Spectral gap of a quantum graph with twelve vertices and 18 wires

The wires are AB, AC, BE, BL, CD, CF, DF, GH, GI, GK, HI, HJ, JK of length 1; AE, CJ, DG, EF, IK of length 3. The Hamiltonian is −d²/dx², with ψ continuous and outgoing slopes that add up to zero at each vertex, so λ₁ = 0. Bound the gap λ₂. Does an extra wire raise it or lower it?

Bounds are rounded outwards (lower ones down, upper ones up). Percentages and ratios come from the printed bounds.

Cutting BL disconnects the graph, so rearrangement compares it only with an interval of the same length 28 (Nicaise): λ₂ ≥ π²/784 ≥ 0.0125.

From above, take ψ linear on each wire, with A = 9, B = 11, C = 4, D = 3, E = 11, F = 5, G = −9, H = −10, I = −10, J = −8, K = −10, L = 11.

wire | ℓ | ∫ψ′² | ∫ψ | ∫ψ²
AB | 1 | 4 | 10 | 301/3
AC | 1 | 25 | 13/2 | 133/3
AE | 3 | 4/3 | 30 | 301
BE | 1 | 0 | 11 | 121
BL | 1 | 0 | 11 | 121
CD | 1 | 1 | 7/2 | 37/3
CF | 1 | 1 | 9/2 | 61/3
CJ | 3 | 48 | −6 | 48
DF | 1 | 4 | 4 | 49/3
DG | 3 | 48 | −9 | 63
EF | 3 | 12 | 24 | 201
GH | 1 | 1 | −19/2 | 271/3
GI | 1 | 1 | −19/2 | 271/3
GK | 1 | 1 | −19/2 | 271/3
HI | 1 | 0 | −10 | 100
HJ | 1 | 4 | −9 | 244/3
IK | 3 | 0 | −30 | 300
JK | 1 | 4 | −9 | 244/3
all | 28 | 466/3 | 3 | 5647/3

With its mean removed, λ₂ ≤ (466/3)/(5647/3 − 3²/28) = 13048/158089 ≤ 0.08254.

On all such functions, ∫ψ′² − 0.081∫ψ² has the diagonal (2.198, 2.919, 3.171, 2.198, 1.478, 2.198, 3.171, 2.919, 2.198, 2.198, 2.198, 0.973) and the off-diagonals −1.0135 for ℓ = 1 and −0.3738 for ℓ = 3. Of its pivots 2.20, 2.45, 2.62, 1.81, 0.767, 0.162, 2.47, 2.50, 0.965, −0.366, 18.6, 0.00093, one is negative, so these functions' gap exceeds 0.081. The rest of a general ψ vanishes at the vertices, adds its energy without a cross term, and costs at least π²/9. By Cauchy–Schwarz, 1/λ₂ ≤ 1/0.081 + 9/π², so λ₂ ≥ 0.07542. Dividing the wires into equal elements, the same two arguments give:

length | nodes | lower | upper | width/upper | time
1 | 22 | 0.07844 | 0.07908 | 0.81% | 3 ms
1/2 | 50 | 0.07852 | 0.07869 | 0.22% | 5 ms
1/4 | 106 | 0.078549 | 0.078589 | 0.051% | 10 ms
1/8 | 218 | 0.0785543 | 0.0785642 | 0.013% | 30 ms

On a wire of length ℓ, a solution of energy k² is fixed by its end values, which allows an exact count. The number of levels below k² is Σ⌊kℓ/π⌋ plus the number of negative Gaussian pivots of the vertex matrix with diagonal Σ cot kℓ and off-diagonals −1/sin kℓ.

Here every kℓ is below π, so only the pivots count.

k | pivots, A to L | count
0.28027 | 7.84, 8.76, 9.33, 6.44, 2.72, 0.557, 8.69, 8.92, 3.40, −1.83, 50.7, 0.00028 | 1
0.28028 | 7.84, 8.76, 9.33, 6.44, 2.72, 0.556, 8.69, 8.92, 3.40, −1.84, 50.6, −4.6×10⁻⁵ | 2

The count alone gives 0.0785512 ≤ λ₂ ≤ 0.0785569, and its lower bound is 6.3 times the first one. The elements' best lower bound is sharper, so in all 0.0785543 ≤ λ₂ ≤ 0.0785569.

An extra wire adds both a connection and some length. The same count is repeated for four of the 66 pairs of vertices, starting where the trial ψ differs most.

added | ℓ | trial ψ at its vertices | new λ₂ ≥ | new λ₂ ≤ | change of midpoint
BH | 1 | 11, −10 | 0.18831 | 0.18832 | +140%
BH | 3 | 11, −10 | 0.12851 | 0.12852 | +64%
BH | 8 | 11, −10 | 0.089989 | 0.089990 | +15%
AG | 1 | 9, −9 | 0.17355 | 0.17356 | +121%
AG | 3 | 9, −9 | 0.11936 | 0.11937 | +52%
AG | 8 | 9, −9 | 0.087842 | 0.087843 | +12%
DE | 1 | 3, 11 | 0.088749 | 0.088750 | +13%
DE | 3 | 3, 11 | 0.079637 | 0.079639 | +1.4%
DE | 8 | 3, 11 | 0.065896 | 0.065898 | −16%
CD | 1 | 4, 3 | 0.078782 | 0.078783 | +0.29%
CD | 3 | 4, 3 | 0.077330 | 0.077331 | −1.6%
CD | 8 | 4, 3 | 0.072957 | 0.072958 | −7.1%

Among these, the largest rise is 140%, for BH of length 1, and the largest fall is 16%, for DE of length 8.